Moment hierarchy for the spin-1/2 Heisenberg model on a planar tiling (3⁴; 3².5.3.5; 3.5.3.5), J = (1, 1, 1, 1)

Spins 1/2 sit on an infinite planar tiling with the polygons (3⁴; 3².5.3.5; 3.5.3.5) around its vertices. Its 2D cell has twelve sites (A1 to A8, B1, B2, C1, C2), and A7(−1,0) is A7 shifted by (−1,0) cells. Each cell's 28 bonds form four symmetry classes:
class 1, J₁ = 1: A1–A2, A1–A8, A2–A3, A3–A8, A4–A5, A4–A7, A5–A6, A6–A7 (making squares)
class 2, J₂ = 1: A1–A7(−1,0), A2–A4, A3–A5(0,−1), A6–A8(1,1) (making dimers)
class 3, J₃ = 1: A1–B1, A2–B2, A3–B1(0,−1), A4–B2, A5–B1, A6–B2(0,1), A7–B1(1,0), A8–B2(−1,0) (making four-arm stars)
class 4, J₄ = 1: A1–C1, A2–C1, A3–C1, A4–C2, A5–C2, A6–C2, A7–C2, A8–C1 (making four-arm stars)
H = Σ J Sᵢ·Sⱼ counts each bond once, with ħ = 1. Bound the ground-state energy per site, e.

Bounds and proved ranges are rounded outwards (lower ends down, upper ends up), and a tiny safety margin can shift even round values. Gaps and percentages come from the printed numbers.

Let c₁, c₂, c₃, c₄ be the means of ⟨S·S⟩ over each class. Then e = (2/3)c₁ + (1/3)c₂ + (2/3)c₃ + (2/3)c₄. Adding angular momenta shows c₂ + 2c₃ ≥ −3/4 on a triangle (A1, B1, A7(−1,0)) and 4c₁ + 4c₄ ≥ −2 on a square pyramid (C1, A1, A3, A2, A8). Multiplying by 1/3 and 1/6 and summing gives e ≥ −0.5834.

Any state bounds e from above. These repeat a unit along the given cell vectors, perhaps with commuting or disjoint gates on top, so that interval arithmetic can evaluate them on the infinite lattice.
optimized unit | repeated by | e ≤
twelve unentangled spins | (1,0) (0,1) | −0.3125 + 10⁻⁶
twelve spins with 28 commuting gates exp(−iθSᶻSᶻ), one a bond, in local axes | (1,0) (0,1) | −0.4378
two 12-site clusters | (1,0) (0,2) | −0.4491
two 12-site clusters joined by six 4-site gates | (1,1) (1,−1) | −0.4734

The matrix ⟨P†Q⟩ over any list of operators is positive semidefinite in every state. A ground state averaged over symmetries keeps its energy, so entries can be equated under translations and 8 point operations, and many vanish or coincide by spin symmetries and time reversal. Optimizing over the remaining entries, or moments, is a semidefinite program, whose dual certificate is verified in interval arithmetic. Lists are centred on A1, B1 and C1, with 1 included, and reach is the sum of an operator's sites' distances from the centre, in bonds. For example, with A1, A2, A7(−1,0) as sites 0 to 2, the matrix's real part, summed over components, includes
P \ Q | S₀ | S₁ | S₂ | iS₀×S₁ | iS₀×S₂
S₀ | 3/4 | c₁ | c₂ | −c₁ | −c₂
S₁ | c₁ | 3/4 | ⟨S₁·S₂⟩ | c₁ | 0
S₂ | c₂ | ⟨S₁·S₂⟩ | 3/4 | 0 | c₂
iS₀×S₁ | −c₁ | c₁ | 0 | 3/8 − (1/2)c₁ | (1/2)⟨S₁·S₂⟩
iS₀×S₂ | −c₂ | 0 | c₂ | (1/2)⟨S₁·S₂⟩ | 3/8 − (1/2)c₂

rung | operators added (how many at each centre) | moments | e ≥ | relative gap to −0.4734 | uncertified c₁, c₂, c₃, c₄ | seconds
1 | Sᵢ to reach 1 (6+5+5) | 13 | −0.9376 | 98% | −0.66, −0.37, −0.38, −0.19 | <0.1
2 | Sᵢ to reach 3 (32+29+29) | 95 | −0.9376 | 98% | −0.66, −0.37, −0.38, −0.19 | <0.1
3 | Sᵢ·Sⱼ on bonds to reach 3 (20+18+16) | 191 | −0.6410 | 35% | −0.56, −0.16, −0.30, −0.03 | <0.1
4 | Sᵢ×Sⱼ on bonds to reach 4 (27+28+20) | 471 | −0.5703 | 20% | −0.27, −0.18, −0.27, −0.23 | 0.2
5 | rank-2 SᵢSⱼ on bonds to reach 3 (20+18+16) | 471 | −0.5693 | 20% | −0.28, −0.19, −0.27, −0.21 | 0.3
6 | products of spins two steps apart to reach 2 (51+48+30) | 1095 | −0.5545 | 17% | −0.31, −0.15, −0.27, −0.18 | 1
7 | three-spin products to reach 2 (40+24+24) | 1348 | −0.5370 | 13% | −0.31, −0.13, −0.26, −0.17 | 2
8 | Sᵢ·Sⱼ on bonds to reach 6 (60+56+52); Sᵢ×Sⱼ on bonds to reach 6 (60+56+52); rank-2 SᵢSⱼ on bonds to reach 6 (60+56+52); products of spins two steps apart to reach 3 (90+96+78); three-spin products to reach 3 (92+72+72) | 4265 | −0.5229 | 10% | −0.30, −0.13, −0.25, −0.17 | 29
Rank 2 is the symmetric traceless part of the tensor product, and pairs two steps apart get all three products. Three-spin products live on connected triples, as Sᵢ(Sⱼ·Sₖ) and Sᵢ·(Sⱼ×Sₖ). The levels of a two-arm star require 2c₁ ≥ −1, but rungs 1, 2 and 3 have −1.32, −1.32 and −1.12. Rung 4 has −0.54.

Starting from rung 7's −0.5370, each group of operators is either dropped or extended by one shell, and the extensions' gains were used to choose rung 8:
operators | e ≥ if dropped | next reach (how many) | moments | e ≥ if extended
Sᵢ | −0.5466 | 4 (53+53+49) | 2066 | −0.5368
Sᵢ·Sⱼ on bonds | −0.5372 | 4 (27+28+20) | 1473 | −0.5369
Sᵢ×Sⱼ on bonds | −0.5476 | 5 (48+52+40) | 2048 | −0.5304
rank-2 SᵢSⱼ on bonds | −0.5370 | 4 (27+28+20) | 1473 | −0.5370
products of spins two steps apart | −0.5426 | 3 (90+96+78) | 2010 | −0.5343
three-spin products | −0.5545 | 3 (92+72+72) | 1789 | −0.5277
Dropping three-spin products costs most, 0.0175 or 28% of that rung's gap. Of the extensions that were run, that of three-spin products gains most, 0.0093 or 15% of that rung's gap. Adding Sᵢ·Sⱼ on bonds gained 0.2966 at first, but only 0.0002 of that is lost by dropping them now.

Rung 8 raises the −0.5834 worked out above to −0.5229, with a separate certificate that isn't printed. So −0.5229 ≤ e ≤ −0.4734, which is 0.1609 to 0.2104 below the unentangled state's −0.3125. Diagonalizing 12 sites with periods (1,0) (0,1) gives an uncertified −0.5189. Minimizing and maximizing a mean under rung 7 and e ≤ −0.4734 bounds it too.
symmetry-averaged mean | rung 8, uncertified | best trial state | proved range
c₁ | −0.299 | −0.287 | −0.466 to −0.056
c₂ | −0.132 | −0.077 | −0.513 to 0.212
c₃ | −0.249 | −0.224 | not run
c₄ | −0.170 | −0.160 | −0.295 to 0.017
S·S on A1–A3 (2 steps) | 0.224 | not run | ≥ −0.080
S·S on A1–B2(−1,0) (2 steps) | 0.062 | not run | −0.211 to 0.224
S·S on A1–C2 (3 steps) | −0.071 | not run | ≥ −0.426
S·S on A1–B1(0,−1) (3 steps) | −0.135 | not run | not run
S·S on A1–C2(0,−1) (4 steps) | 0.052 | not run | not run

At other values of J₂, rung 7 and a state with commuting gates, its repeating unit and angles chosen afresh for each row, give these bounds, beside the rung's uncertified means:
J₂ | e ≥ | e ≤ | relative gap | c₁ | c₂ | c₃ | c₄ | S·S on A1–A3
0.25 | −0.5360 | −0.4682 | 14% | −0.32 | 0.13 | −0.34 | −0.16 | 0.23
0.5 | −0.5288 | −0.4531 | 17% | −0.32 | 0.04 | −0.32 | −0.17 | 0.23
0.75 | −0.5296 | −0.4388 | 21% | −0.32 | −0.05 | −0.29 | −0.17 | 0.22
1.25 | −0.5516 | −0.4529 | 22% | −0.29 | −0.23 | −0.22 | −0.17 | 0.21
1.5 | −0.5749 | −0.4789 | 20% | −0.27 | −0.33 | −0.17 | −0.17 | 0.20
2 | −0.6445 | −0.5589 | 15% | −0.20 | −0.49 | −0.10 | −0.18 | 0.17